Ising model on the layered tetragonal lattice, with J₁, J₂, J₃, J₄ and h

The infinite layered tetragonal lattice consists of the integer points (x, y, z), with metric R² = 2x² + 2y² + 3z². Each site has a spin σ = ±1, and H = Σ J σᵢσⱼ − Σ h σᵢ, counting each pair once, with couplings labelled by symmetry class.

class | R² | example | pairs per site
1 | 2 | (0,0,0) to (1,0,0) | 2
2 | 3 | (0,0,0) to (0,0,1) | 1
3 | 4 | (0,0,0) to (1,1,0) | 2
4 | 5 | (0,0,0) to (1,0,1) | 4

Bound the ground-state energy per site, E₀, for (J₁, J₂, J₃, J₄, h) = (8, −5, 3, −1, 22), (5, 2, 2, 1, 23), (5, 2, −1, 2, 39), (5, 1, 3, −1, 29), (5, 4, 4, 3, 10) and (3, 1, 1, −1, 1).

With spatial averages M = ⟨σ⟩ and C = ⟨σᵢσⱼ⟩, the energy per site is E = 2J₁C₁ + J₂C₂ + 2J₃C₃ + 4J₄C₄ − hM. An inequality that holds in every state of a small cluster can be averaged over all the cluster's symmetry images. That makes it a linear constraint on these moments in any configuration, periodic or not. Below, a, b, c, … are the values on a cluster's sites, in order, and brackets give the classes of their pairs. Each step adds a constraint that the last optimum violates, and minimizes E again. The steps were picked from a wider search, with the final certificate known.

For (8, −5, 3, −1, 22), E = −22M + 16C₁ − 5C₂ + 6C₃ − 4C₄. Term by term, E ≥ −53 at the moments (M, C₁, C₂, C₃, C₄) = (1, −1, 1, −1, 1).
On the pair a (0,0,0), b (1,0,0) [in class 1], L₁ = ⟨(1−a)(1−b)⟩ = 1 − 2M + C₁ ≥ 0. It was −2 at the last optimum; now linear programming gives E ≥ −31 at (0, −1, 1, −1, 1).
On the right triangle a (0,0,0), b (1,0,0), c (0,0,1) [ab in class 1; ac in 2; bc in 4], ⟨(a+b−c)²⟩ = 3 + 2C₁ − 2C₂ − 2C₄ ≥ 1, as the sum is odd, so L₂ = 1 + C₁ − C₂ − C₄ ≥ 0. It was −2; now E ≥ −23 at (0, −1, 1, −1, −1).
On (0,0,0), (1,0,0), (0,1,0) [ab, ac in 1; bc in 3], (a+b+c)² ≥ 1 gives L₃ = 1 + 2C₁ + C₃ ≥ 0. It was −2; now E ≥ −22 at (1/2, 0, 1, −1, 0).
On (0,0,0), (1,1,0) [in class 3], L₄ = ⟨(1−a)(1−b)⟩ = 1 − 2M + C₃ ≥ 0. It was −1; now E ≥ −55/3 at (1/3, −1/3, 1, −1/3, −1/3).
On the square a (0,0,0), b (1,0,0), c (0,1,0), d (1,1,0) [ab, ac, bd, cd in 1; ad, bc in 3], ⟨(a+b+c+d−1)²⟩ = 5 − 8M + 8C₁ + 4C₃ ≥ 1, so L₅ = 1 − 2M + 2C₁ + C₃ ≥ 0. It was −2/3; now E ≥ −16 at (1/2, 0, 1, 0, 0).
The certificate is E + 16 = 5L₁ + 4L₂ + (5/2)L₄ + (7/2)L₅ + (1 − C₂), in which no term is negative. From above, a search of periodic cells suggests σ = −1 only at (0,0,0), with periods (0,0,1), (2,0,0), (0,2,0) (4-site cell). Per cell 4 of 8, 0 of 4, 4 of 8 and 8 of 16 pairs are antiparallel, which matches the optimum, so E₀ = −16.
Relative to the ordering energy (a uniformly random configuration’s energy minus this one’s), 16, the gap went 231%, 94%, 44%, 38%, 15%, 0, and dropping one constraint reopens it to 31% (L₁), 25% (L₂), 31% (L₄) or 15% (L₅). For general couplings the multipliers are (h − 4J₃)/2 on L₁, −4J₄ on L₂, (4J₃ + h − 4J₁ − 8J₄)/4 on L₄, (4J₁ + 4J₃ + 8J₄ − h)/4 on L₅ and 4J₄ − J₂ on (1 − C₂). Varying J₄ alone, the proof holds for −5/4 ≤ J₄ ≤ 0.

For (5, 2, 2, 1, 23), E = −23M + 10C₁ + 2C₂ + 4C₃ + 4C₄. With L₁ to L₅, E ≥ −35/2 at (1/2, 0, −1, 0, −1).
On (0,0,0), (1,0,1) [in class 4], L₆ = ⟨(1−a)(1−b)⟩ = 1 − 2M + C₄ ≥ 0. It was −1; now E ≥ −27/2 at (1/2, 0, −1, 0, 0).
On (0,0,0), (0,0,1) [in class 2], L₇ = ⟨(1−a)(1−b)⟩ = 1 − 2M + C₂ ≥ 0. It was −1; now E ≥ −12 at (0, −1, −1, 1, −1).
On the rectangle a (0,0,0), b (1,0,0), c (0,0,1), d (1,0,1) [ab, cd in 1; ac, bd in 2; ad, bc in 4], ⟨(a+b+c+d−1)²⟩ = 5 − 8M + 4C₁ + 4C₂ + 4C₄ ≥ 1, so L₈ = 1 − 2M + C₁ + C₂ + C₄ ≥ 0. It was −2; now E ≥ −23/2 at (1/2, 0, 0, 0, 0).
The certificate is E + 23/2 = (7/4)L₁ + 4L₅ + (15/4)L₆ + (7/4)L₇ + (1/4)L₈. Take σ = −1 only at (0,0,0), with periods (1,1,1), (1,−1,1), (−1,1,1) (4-site cell). Per cell 4 of 8, 2 of 4, 4 of 8 and 8 of 16 pairs are antiparallel, which matches the optimum, so E₀ = −23/2.
Relative to the ordering energy, 23/2, the gap went 52%, 17%, 4.3%, 0, and dropping one constraint reopens it to 10% (L₁), 13% (L₅), 17% (L₆) or 4.3% (L₈). Dropping just L₇ costs nothing. As M = 1/2 − (1/4)L₁ − (1/4)L₆ − (1/4)L₇ + (1/4)L₈, any configuration within ε of E₀ has 1/2 − (1/7)ε ≤ M ≤ 1/2 + ε.

For (5, 2, −1, 2, 39), E = −39M + 10C₁ + 2C₂ − 2C₃ + 8C₄. With L₁ to L₈, E ≥ −43/2 at (1/2, 0, 0, 1, 0).
The certificate is E + 43/2 = (39/4)L₁ + (31/4)L₆ + (7/4)L₇ + (1/4)L₈ + 2(1 − C₃). Take σ = −1 only where 2x + 2y + z ≡ 0 mod 4 (4-site cell). Per cell 4 of 8, 2 of 4, 0 of 8 and 8 of 16 pairs are antiparallel, which matches the optimum, so E₀ = −43/2.
Relative to the ordering energy, 43/2, dropping one constraint reopens the gap to 30% (L₁), 72% (L₆), 16% (L₇) or 2.3% (L₈). The simpler choice of σ = +1 everywhere has moments (1, 1, 1, 1, 1), so the certificate's nonzero term is L₈ = 2, and it lies (1/4)·2 = 1/2 above the lower bound.

For (5, 1, 3, −1, 29), E = −29M + 10C₁ + C₂ + 6C₃ − 4C₄. With L₁ to L₈, E ≥ −37/2 at (1/2, 0, 0, 0, 1).
On (1,0,0), (0,1,0), (0,0,1) [ab in 3; ac, bc in 4], (a+b−c)² ≥ 1 gives L₉ = 1 + C₃ − 2C₄ ≥ 0. It was −1; now E ≥ −33/2 at (1/2, 0, 0, 0, 1/2).
The certificate is E + 33/2 = (19/2)L₁ + (15/4)L₄ + (1/4)L₅ + L₇ + 2L₉. Take σ = −1 only at (0,0,0), with periods (1,0,1), (1,0,−1), (0,2,0) (4-site cell). Per cell 4 of 8, 2 of 4, 4 of 8 and 4 of 16 pairs are antiparallel, which matches the optimum, so E₀ = −33/2.
Relative to the ordering energy, 33/2, the gap went 12%, 0, and dropping one constraint reopens it to 23% (L₁), 15% (L₄), 1.0% (L₅), 9.1% (L₇) or 12% (L₉). For general couplings the multipliers are (h − 2J₂ − 4J₃ − 4J₄)/2 on L₁, (4J₃ + 4J₄ + h − 4J₁ − 2J₂)/4 on L₄, (4J₁ + 2J₂ + 4J₃ + 4J₄ − h)/4 on L₅, J₂ on L₇ and −2J₄ on L₉. Varying h alone, the proof holds for 14 ≤ h ≤ 30. Below 14 the structure is beaten by σ = −1 only where x + y + z ≡ 0 mod 2 (2-site cell), with moments (0, −1, −1, 1, 1). Above 30 it is beaten by σ = +1 everywhere, with moments (1, 1, 1, 1, 1).

For (5, 4, 4, 3, 10), E = −10M + 10C₁ + 4C₂ + 8C₃ + 12C₄. With L₁ to L₉, E ≥ −20 at (0, 0, 0, −1, −1).
On the sites of L₉, (a+b+c)² ≥ 1 gives L₁₀ = 1 + C₃ + 2C₄ ≥ 0. It was −2; now E ≥ −12 at (0, 0, −1, −1, 0).
The certificate is E + 12 = (3/2)L₃ + 2L₅ + 3L₈ + (9/2)L₁₀ + (1 + C₂). Take σ = −1 only where y + z ≡ 0 mod 2 (2-site cell). Per cell 2 of 4, 2 of 2, 4 of 4 and 4 of 8 pairs are antiparallel, which matches the optimum, so E₀ = −12.
Relative to the ordering energy, 12, the gap went 67%, 0, and dropping one constraint reopens it to 17% (L₃), 50% (L₈) or 67% (L₁₀). Dropping just L₅ costs nothing. As M = (1/2)L₃ − (1/2)L₅, any configuration within ε of E₀ has −(1/4)ε ≤ M ≤ (1/3)ε.

For (3, 1, 1, −1, 1), E = −M + 6C₁ + C₂ + 2C₃ − 4C₄. With L₁ to L₁₀, E ≥ −9 at (0, −1, −1, 1, 1).
The certificate is E + 9 = (3/2)L₃ + (1/2)L₅ + 2(1 + C₁) + (1 + C₂) + 4(1 − C₄). Take σ = −1 only where x + y + z ≡ 0 mod 2 (2-site cell). Per cell 4 of 4, 2 of 2, 0 of 4 and 0 of 8 pairs are antiparallel, which matches the optimum, so E₀ = −9.
The simpler choice of σ = +1 everywhere has moments (1, 1, 1, 1, 1), so the certificate's nonzero terms are L₃ = 4, L₅ = 2, 1 + C₁ = 2 and 1 + C₂ = 2, and it lies (3/2)·4 + (1/2)·2 + 2·2 + 2 = 13 above the lower bound.

The searches whose results were kept took 0.9 s.